Whole electrons as constraints: NS₂⁻ as the N–S1 bond stretches, (4e, 5o)

The model geometry is C2v, with these bond lengths in Å: each N–S 1.65. Angle: S1–N–S2 122°. From there N–S1 is set to r = 1.65, 3.3, 4.1 and 5.3 Å, the pieces moving rigidly. At each point H is the Coulomb Hamiltonian of 4 electrons in the 5 active orbitals of a ¹A′ CASSCF/cc-pVDZ solution, with 18 inner orbitals (14 a′, 4 a″) kept full. This finite model is defined by its integrals in double precision, and its lower bounds say nothing about the continuum.

The active orbitals are rotated to diagonalize their Löwdin population on one side of the bond, A (S1), assigned to A if that exceeds ½, and made natural within each side. At 5.3 Å, A has orbital 1 of these (Cs labels), where outer means beyond the valence shells:
1 (a′): S1 3p
2 (a′): σ(N–S2); N 2p 50%, S2 3p 43%
3 (a′): in-plane π*(N–S2); N 2p 85%, S2 3p 14%
4 (a′): σ*(N–S2); S2 3p 48%, N 2p 30%
5 (a″): outer

E(r) is H's lowest singlet eigenvalue, in millihartree (mEh) from −849.510 hartree, and the stretching energy is E(5.3 Å) − E(1.65 Å). Do the density-matrix lower bounds share out fractions of an electron, and what does it buy to forbid that?

Energy bounds are rounded outwards (lower ones down, upper ones up). The gaps and percentages that follow come from the printed numbers, and are rounded up where marked ≤.

⟨H⟩ is linear in the one- and two-electron density matrices (the moments), so its minimum under conditions that every state obeys is a lower bound, here certified in interval arithmetic. The minimizing moments are called the optimum. With annihilators a, occupations n = a†a and their total N, ⟨B†B⟩ ≥ 0 for any linear combination B of monomials aa (D), a†a† (Q) or a†a (G). For aaa (T1) or a†aa (T2), the three-electron terms cancel in ⟨B†B + BB†⟩ ≥ 0. The moments are spin-invariant, and obey the sum rules ⟨X(N − 4)⟩ = ⟨XS_z⟩ = 0 for X = 1 or a†a.

A count K, meaning a sum of occupations with integer coefficients, has integer eigenvalues, so ⟨(K − j)(K − j − 1)⟩ ≥ 0 for every whole j. This cut is linear in the moments. It says that if ⟨K⟩ has the fractional part f, then K's variance is at least f(1 − f), where G only asks for 0.

Full CI gives a numerically exact trial state Ψ, and a stretching energy of 107.198 mEh. Each lower bound below is followed by its gap to the trial energy, as a share of that. N_A counts the active electrons on A, and is listed by its mean and variance (rounded and uncertified).
r | E ≤ | N_A in Ψ | E ≥ by DQG | its N_A | E ≥ by DQG+T1+T2 | its N_A
1.65 Å | 0.211 | 0.971, 0.407 | −1.166 (1.3%) | 0.970, 0.402 | 0.146 (0.061%) | 0.971, 0.407
3.3 Å | 102.709 | 0.965, 0.041 | 100.61 (2.0%) | 0.963, 0.043 | 102.691 (0.017%) | 0.965, 0.041
4.1 Å | 106.959 | 0.998, 0.003 | 105.804 (1.1%) | 0.995, 0.006 | 106.957 (≤ 0.0019%) | 0.998, 0.003
5.3 Å | 107.409 | 1.000, 0.000 | 106.632 (0.72%) | 0.999, 0.001 | 107.408 (≤ 0.00094%) | 1.000, 0.000
At 5.3 Å neither optimum clearly breaks the cut for N_A, but other counts can still be too sharp.

At 5.3 Å, Ψ has the leading weights |12100⟩ 0.985, |10120⟩ 0.012, |11110⟩ 0.0020, |10102⟩ 0.00085 (digits are occupations), and the mean occupations 1.00, 1.97, 1.00, 0.03, 0.00. The DQG optimum has 1.00, 1.97, 1.00, 0.03, 0.00. A search over coefficients 0 and ±1 now adds, at first one at a time, cuts that are violated by over 0.001 (n with no arrow counts both spins). Each line describes the optimum under the cuts above it, only the first few are shown, and a sum marked ≈ was taken before rounding. From DQG, each line's cut is the best of up to six tried.

From DQG, where E ≥ 106.632:
K = n₃ + n₄↑ has the mean 1.0135 and the variance 0.0112, below 0.0135×0.9865 = 0.0133 (in Ψ, 1.0130 and 0.0128). Imposing ⟨(K − 1)(K − 2)⟩ ≥ 0 gives E ≥ 106.643, with 1.4% of the gap closed.
K = n₁ + n₃ has the mean 1.9984 and the variance 0.0003, below 0.9984×0.0016 = 0.0016 (in Ψ, 2.0000 and 0.0000). Imposing ⟨(K − 1)(K − 2)⟩ ≥ 0 gives E ≥ 106.676, with 5.7% of the gap closed so far.

The lower bounds after up to 12 such cuts each, with the share of each gap that the cut for N_A alone closes, and that all of them close (– if the search found none violated by over 0.001 at the start, or there was no gap):
r | DQG and cuts | N_A alone | all cuts | DQG+T1+T2 and cuts | N_A alone | all cuts
1.65 Å | −1.166 (1.3%) | – | – | 0.146 (0.061%) | – | –
3.3 Å | 100.61 (2.0%) | – | – | 102.691 (0.017%) | – | –
4.1 Å | 105.813 (1.1%) | – | 0.8% | 106.957 (≤ 0.0019%) | – | –
5.3 Å | 106.676 (0.68%) | – | 5.7% | 107.408 (≤ 0.00094%) | – | –

At 5.3 Å, DQG with cuts (0.6 s, the whole search included) is still looser than DQG+T1+T2 without (0.2 s). In this orbital space the stretching energy is at least 106.632 − 0.211 = 106.421 mEh by DQG, and at least 107.408 − 0.211 = 107.197 by DQG+T1+T2.